Nucleation of superconductivity in a film in a reversing magnetic field

The linearized Ginzburg–Landau operator H = −∂²/∂x² + (−i∂/∂y − A(x))² acts in the continuum strip, with ∂ψ/∂x = 0 at x = 0 and ∂ψ/∂x = 0 at x = 4. The field B = A′ is 1 for 0 < x < 1, 0.5 for 1 < x < 2 and −1 for 2 < x < 4, and A(0) = 0. Enclose E, the bottom of the spectrum.

Bounds are rounded outwards (lower ones down, upper ones up), and the least values of G and the parabolas' minima are rounded down. Gaps come from the printed numbers.

Here A = x, ½x + 0.5 and −x + 3.5 in turn. For ψ = e^(iky)f(x), the potential for f is (A − k)², with lowest level E(k).

From above, take f = 15 + 2x − x² on 0 < x < 4.
x | ∫f² | ∫f′² | ∫Af² | ∫A²f²
0 to 1 | 3683/15 | 4/3 | 3761/30 | 8849/105
1 to 2 | 3683/15 | 4/3 | 18337/60 | 161897/420
2 to 4 | 4246/15 | 104/3 | 607/3 | 47177/210
The best k is ⟨A⟩ ≈ 0.8181, with energy 0.0482 + 0.8970 − 0.6693, so E ≤ 0.276.

At k = 0.8, for any continuous F, expanding ∫(f′ + Ff)² ≥ 0 bounds E(k) by the least of G = F′ − F² + (A − 0.8)².
x | F | G | least
0 to 0.25 | −0.12x | 0.52 − 1.6x + 0.9856x² | 0.181
0.25 to 0.5 | −0.05 + 0.08x | 0.7175 − 1.592x + 0.9936x² | 0.169
0.5 to 0.75 | −0.09 + 0.16x | 0.7919 − 1.5712x + 0.9744x² | 0.161
0.75 to 1 | −0.12 + 0.2x | 0.8256 − 1.552x + 0.96x² | 0.198
1 to 1.25 | −0.08 + 0.16x | 0.2436 − 0.2744x + 0.2244x² | 0.193
1.25 to 1.5 | 0.02 + 0.08x | 0.1696 − 0.3032x + 0.2436x² | 0.171
1.5 to 1.75 | 0.14 | 0.0704 − 0.3x + 0.25x² | 0.182
1.75 to 2 | 0.35 − 0.12x | −0.1525 − 0.216x + 0.2356x² | 0.191
2 to 2.25 | 0.11 | 7.2779 − 5.4x + x² | 0.190
2.25 to 2.5 | −0.25 + 0.16x | 7.3875 − 5.32x + 0.9744x² | 0.177
2.5 to 2.75 | −0.35 + 0.2x | 7.3675 − 5.26x + 0.96x² | 0.162
2.75 to 3 | −0.35 + 0.2x | 7.3675 − 5.26x + 0.96x² | 0.162
3 to 3.25 | −0.23 + 0.16x | 7.3971 − 5.3264x + 0.9744x² | 0.187
3.25 to 3.5 | 0.42 − 0.04x | 7.0736 − 5.3664x + 0.9984x² | 0.178
3.5 to 3.75 | 1.68 − 0.4x | 4.0676 − 4.056x + 0.84x² | 0.161
3.75 to 4 | 3.48 − 0.88x | −5.7004 + 0.7248x + 0.2256x² | 0.190
The boundary terms have the right sign, as F(0) = 0 ≥ 0 and F(4) = −0.04 ≤ 0, so E(0.8) ≥ 0.161, against an uncertified estimate of 0.263.

A ranges from −0.5 to 1.5, and beyond those k the potential only rises. In between, E(k) − k² is a minimum of functions linear in k, so it's concave and lies above its chords. Fine step potentials bound E(k) at each node:
k | E(k) ≥ | parabola below E back to the last node (rounded) | its minimum
−0.5 | 0.985 | – | –
0.4 | 0.350 | k² − 0.6056k + 0.4322 | 0.340 at 0.30
0.6 | 0.284 | k² − 1.3300k + 0.7220 | 0.284 at 0.6
0.77 | 0.263 | k² − 1.4935k + 0.8201 | 0.262 at 0.75
0.9 | 0.271 | k² − 1.6085k + 0.9086 | 0.261 at 0.80
1.5 | 0.625 | k² − 1.8100k + 1.0900 | 0.270 at 0.91
The weakest stretch, 0.77 to 0.9, gives E ≥ 0.261.

Finite elements at k = 0.784 give E ≤ 0.262982. Adding nodes where the bound is weakest, with each E(k) bounded to five places:
nodes | weakest k | lower | gap/max abs(B) | seconds
2 | 0.59 | −0.21 | 0.47 | 0.07
4 | 0.37 | 0.230 | 0.033 | 0.1
7 | 0.75 | 0.26253 | 4.5e-4 | 0.2
9 | 0.78 | 0.262922 | 6.0e-5 | 0.2
With 9 nodes, the parabolas stay above the unrounded upper bound outside [0.77, 0.8], so any minimizing k lies there.

At k = 0.784, ⟨x⟩ ≈ 1.58, ⟨(A − k)²⟩ ≈ 0.232 and E″ ≈ 1.3, and the regions hold 0.3601, 0.3026 and 0.3373 of the state (uncertified).